Ground-space overlaps and the gap of a 5-state chain with a matrix-product ground state

On an infinite chain with the states |0⟩, |1⟩, |2⟩, |3⟩, |4⟩, Ω has amplitudes ⋯A(s₁)A(s₂)⋯, where
A(0) = [[1,0,0], [0,−1,−1], [0,1,−1]]
A(1) = [[1,0,0], [0,1,1], [0,0,−1]]
A(2) = [[1,0,0], [0,−1,1], [0,−1,1]]
A(3) = [[0,1,0], [1,0,0], [1,0,0]]
A(4) = [[0,1,1], [1,0,0], [−1,0,0]]
In H = Σhᵢ, each h projects 2 adjacent sites on the kernel of their density matrix in Ω. Bound the bulk gap Δ.

All bounds are rounded outwards (lower ones down, upper ones up). Percentages come from the printed bounds.

The entries of A(s₁)A(s₂) give the 2-site states that occur in Ω:
(1,1): |00⟩ + |01⟩ + |02⟩ + |10⟩ + |11⟩ + |12⟩ + |20⟩ + |21⟩ + |22⟩ + |33⟩ + |34⟩ + 2|43⟩
(1,2): |03⟩ + |04⟩ + |13⟩ + |14⟩ + |23⟩ + |24⟩ − |30⟩ + |31⟩ − |32⟩ + |41⟩ − 2|42⟩
(1,3): |04⟩ + |14⟩ + |24⟩ − |30⟩ + |31⟩ + |32⟩ − 2|40⟩ + 2|42⟩
(2,1): −2|03⟩ + 2|13⟩ − 2|24⟩ + |30⟩ + |31⟩ + |32⟩ + |40⟩ + |41⟩ + |42⟩
(2,2): −|01⟩ + 2|02⟩ + |11⟩ − 2|12⟩ + 2|20⟩ − |21⟩ + |33⟩ + |34⟩ + |43⟩ + |44⟩
(2,3): 2|00⟩ − 2|02⟩ − 2|10⟩ + 2|12⟩ − 2|21⟩ + |34⟩ + |44⟩
(3,1): 2|04⟩ − |13⟩ + |14⟩ − 2|24⟩ + |30⟩ + |31⟩ + |32⟩ − |40⟩ − |41⟩ − |42⟩
(3,2): −2|00⟩ + |01⟩ − |10⟩ + |12⟩ + 2|20⟩ − |21⟩ + |33⟩ + |34⟩ − |43⟩ − |44⟩
(3,3): 2|01⟩ + |10⟩ + |11⟩ − |12⟩ − 2|21⟩ + |34⟩ − |44⟩
They span 9 of 25 dimensions. Products of length 2 span all 3×3 matrices and 3 sites have exactly 9 zero-energy states. So on any longer stretch those differ only by their end indices, and Ω is the infinite chain's only one.

Lower bounds. Let εₘ be the least nonzero level of m consecutive terms with open ends. Terms more than 1 apart commute, so their products are ≥ 0, and ‖h‖ ≤ 1. Squaring the block and adding its translates, as Knabe did, then gives Δ ≥ (mεₘ − 1)/(m − 1), which no length below makes positive. A semidefinite program also finds a γ for which H² − γH splits into positive m-term pieces and positive distant products, so Δ ≥ γ.
m | largest matrix | εₘ ≥ | unknowns in the program | γ | seconds
2 | 63 | 0.0870 | 72 | fails (≈ −0.29) | 0.05
3 | 313 | 0.1016 | 3422 | 0.116 | 16

The transfer map E(X) = ΣA(s)XA(s)ᵀ is [[3,2,1,1,1], [2,3,1,1,3], [0,0,−1,−2,1], [0,0,−2,−1,1], [2,2,−2,−2,3]] on X₁₁,X₂₂,X₂₃,X₃₂,X₃₃ and [[−1,1,2,1], [0,−1,0,−1], [2,1,−1,1], [0,−1,0,−1]] on X₁₂,X₁₃,X₂₁,X₃₁. From (x + 3)(x + 2)(x + 1)²x(x − 1)³(x − 7) = 0 its top eigenvalue is λ = 7, with left eigenvector L = diag(1, 1, 1) and right R = [[28,0,0], [0,38,3], [0,3,30]]. The next in modulus is −3, so the correlation length is 1.18.

Inner products of n-site ground states are entries of Eⁿ, here block by block:
E²: [[15,14,0,0,14], [18,19,−4,−4,22], [2,2,3,2,0], [2,2,2,3,0], [16,16,4,4,13]]; [[5,−1,−4,−1], [0,2,0,2], [−4,−1,5,−1], [0,2,0,2]]
E³: [[101,100,1,1,99], [136,137,5,5,133], [10,10,−3,−4,13], [10,10,−4,−3,13], [106,106,−6,−6,111]]; [[−13,3,14,3], [0,−4,0,−4], [14,3,−13,3], [0,−4,0,−4]]
They fix δ = ‖G_XY G_YZ − G_XYZ‖, where G projects on the zero-energy states of adjacent stretches X, Y, Z. Following Fannes, Nachtergaele and Werner, cover the chain by blocks XY of m terms, s = |X| = |Z| sites apart. Each is at least εₘ(1 − G), and those projectors add up to an operator with gap at least 1 − 2δ. Averaging over the s placements gives Δ ≥ (s/m)εₘ(1 − 2δ):
2+1+2 sites: δ ≤ 0.731, no bound
2+2+2 sites: δ ≤ 0.224, Δ ≥ (2/3)·0.1016·0.552 ≥ 0.0373
Nachtergaele's martingale method instead sorts an excitation by the leftmost site Z at which it leaves the ground space. If YZ has n sites and m terms, X is infinite and δ√n < 1, then Δ ≥ εₘ(1 − δ√n)²/m:
∞+2+1 sites: δ ≤ 0.229, δ√3 ≤ 0.397, Δ ≥ 0.0870·0.603²/2 ≥ 0.0158
∞+3+1 sites: δ ≤ 0.0886, δ√4 ≤ 0.178, Δ ≥ 0.1016·0.822²/3 ≥ 0.0228

One site has density matrix [[164,−19,−26,0,0], [−19,132,−7,0,0], [−26,−7,152,0,0], [0,0,0,94,41], [0,0,0,41,130]]/672. A single mode Σₓe^(ikx)(Oₓ − ⟨O⟩)Ω is orthogonal to Ω, so Δ is at most its energy f/S, where f and S are the Fourier sums over all x of ⟨O₀†HOₓ⟩ and of the connected Cₓ = ⟨O₀†Oₓ⟩. Cₓ and S come from unrounded values. The 9 best distinct bounds from the |s⟩⟨t|, with k the best multiple of π/2 or π/3 for each O:
O | ⟨O⟩ | C₀, C₁, C₂ | f | k | S | Δ ≤
|0⟩⟨2| | −13/336 | 0.225, 0.0342, 0.00166 | 0.245 + 0.0239 cos k | 0 | 0.298 | 0.903
|0⟩⟨3| | 0 | 47/336, −97/4704, 0.00869 | 0.1686 − 0.01455 cos k | π | 0.2072 | 0.884
|0⟩⟨4| | 0 | 65/336, −61/2352, 87/5488 | 0.219 − 0.00601 cos k | π | 0.299 | 0.753
|1⟩⟨1| | 11/56 | 495/3136, −57/3136, 0.0102 | 0.1711 − 0.03011 cos k | π | 65/294 | 0.911
|1⟩⟨4| | 0 | 65/336, 13/4704, 0.00495 | 0.19459 + 0.013750 cos k | π | 235/1176 | 0.905
|2⟩⟨2| | 19/84 | 0.175, −319/7056, 0.0166 | 0.1628 − 0.02454 cos k | π | 0.3094 | 0.606
|2⟩⟨3| | 0 | 47/336, −5/672, 11/1176 | 0.1301 + 0.002124 cos k | π | 0.1868 | 0.686
|4⟩⟨0| | 0 | 41/168, −61/2352, 87/5488 | 0.2913 − 0.02162 cos k | π | 0.3491 | 0.897
|4⟩⟨1| | 0 | 11/56, 13/4704, 0.00495 | 0.19862 + 0.015267 cos k | π | 159/784 | 0.905
Optimizing a plane wave of one tensor that replaces the A's on 1, 2, 3 sites (36, 180, 900 parameters, 5 s) gives Δ ≤ 0.151, 0.138, 0.137 at k = π.

So 0.116 ≤ Δ ≤ 0.137, a width of 15% of the upper bound. Overlapping blocks reach 27% of the upper bound, and the martingale method 17%.